An electron in a layer with an electric field, a magnetic field and a Neumann wall: Temple and Lehmann bounds

In effective atomic units, H = −½ d²/dz² − 0.25z + 0.125z² acts in the 1D continuum region 0 < z < 3, with ∂ψ/∂z = 0 at z = 0 and ψ = 0 at z = 3. The electric force is 0.25, towards the right wall. A magnetic field B = 0.5 lies in the plane of the walls, and the momentum along them centres its parabola at z = 0. Enclose E, the lowest level.

Bounds, including intermediate ones, are rounded outwards (lower ones down, upper ones up). Gaps and percentages come from the printed numbers.

If E < ρ ≤ E₂, the second level, then (H − E)(H − ρ) ≥ 0. That gives Temple's E ≥ ⟨H⟩ − variance/(ρ − ⟨H⟩) whenever ⟨H⟩ < ρ. Since −0.25z + 0.125z² ≥ −0.125, and the second level without it is at least 1.233, E₂ ≥ 1.108. Rounding down, take ρ = 1.1.

Put z = 3x and write ψ = f(x). On 0 < x < 1,
  Hf = [−4f″ − (54x − 81x²)f]/72.
The measure is dx, and f needs f′(0) = 0 and f(1) = 0. The first three basis functions are
  f₁ = 1 − x²,  Hf₁ = 1/9 − (3/4)x + (9/8)x² + (3/4)x³ − (9/8)x⁴
  f₂ = x² − x³,  Hf₂ = −1/9 + (1/3)x − (3/4)x³ + (15/8)x⁴ − (9/8)x⁵
  f₃ = x³ − x⁴,  Hf₃ = −(1/3)x + (2/3)x² − (3/4)x⁴ + (15/8)x⁵ − (9/8)x⁶
i, j | ⟨fᵢ, fⱼ⟩ | ⟨fᵢ, Hfⱼ⟩ | ⟨Hfᵢ, Hfⱼ⟩
1, 1 | 8/15 | 263/7560 | 451/51840
1, 2 | 1/20 | 85/12096 | 12713/1451520
2, 2 | 1/105 | 1/135 | 54437/3991680
1, 3 | 11/420 | 103/20160 | 158293/15966720
2, 3 | 1/168 | 23/4032 | 110611/7983360
3, 3 | 1/252 | 61/12320 | 282941/17297280

Alone, f₁ has ⟨H⟩ = 263/4032 ≈ 0.0652 and variance 0.01206. Subtracting 0.01206/1.035 ≈ 0.0117 gives E ≥ 0.0535.
The 2×2 secular equation 116480ε² − 161632ε + 9407 = 0 has roots 0.060871 and 1.3268 (rounded up), so E ≤ 0.060871. Lehmann's vector, which maximizes the Temple bound, is near
  f = 3f₁ − 2f₂ = 3 − 5x² + 2x³,
  Hf = 5/9 − (35/12)x + (27/8)x² + (15/4)x³ − (57/8)x⁴ + (9/4)x⁵,
with ⟨H⟩ = 3907/64080 ≈ 0.060971 and variance 0.002830. Subtracting 0.002830/1.039 ≈ 0.002724 gives E ≥ 0.05824.
The 3×3 secular equation ε³ − 5.21823ε² + 5.15755ε − 0.292099 ≈ 0 has roots 0.060268, 1.2357 and 3.9223 (rounded up), so E ≤ 0.060268. Lehmann's vector is near
  f = 3f₁ + f₂ − 2f₃ = 3 − 2x² − 3x³ + 2x⁴,
  Hf = 2/9 − (5/4)x + (49/24)x² + (3/2)x³ − (39/8)x⁵ + (9/4)x⁶,
with ⟨H⟩ = 99241/1592448 ≈ 0.06232 and variance 0.003538. Subtracting 0.003538/1.038 ≈ 0.00341 gives E ≥ 0.05891.

More polynomials close the gap, which is given relative to Δ = E₂ − E ≈ 1.16:
functions | Ritz upper | Temple with Ritz's vector | Lehmann lower | gap/Δ | seconds
1 | 0.066 | 0.053 | 0.053 | 0.011 | 0.002
2 | 0.0609 | 0.0581 | 0.0582 | 0.0023 | 0.003
3 | 0.0603 | 0.0579 | 0.0590 | 0.0011 | 0.004
4 | 0.060086 | 0.060058 | 0.060066 | 1.7e-5 | 0.005
6 | 0.060083795 | 0.060083740 | 0.060083756 | 3.4e-8 | 0.009

The lower bound that each floor gives, with three functions (the last is min Hψ/ψ for a polynomial with one node):
floor | ρ | Lehmann
potential's minimum | 1.108 | 0.05909
local energy | 1.22 | 0.05962
At ρ = 1.1, raising the lower bound from 0.0590 to 0.060083756 closes 83% of the 3-function gap.

Local-energy bounds on the same level with ∂ψ/∂z = −σψ at z = 3:
σ | lower | upper
0 | −0.0205 | −0.0204
0.3 | −0.0011 | −0.0010
3 | 0.0414 | 0.0415
∞ (ψ = 0) | 0.0600 | 0.0601
The level crosses zero between σ = 0.3 and 3.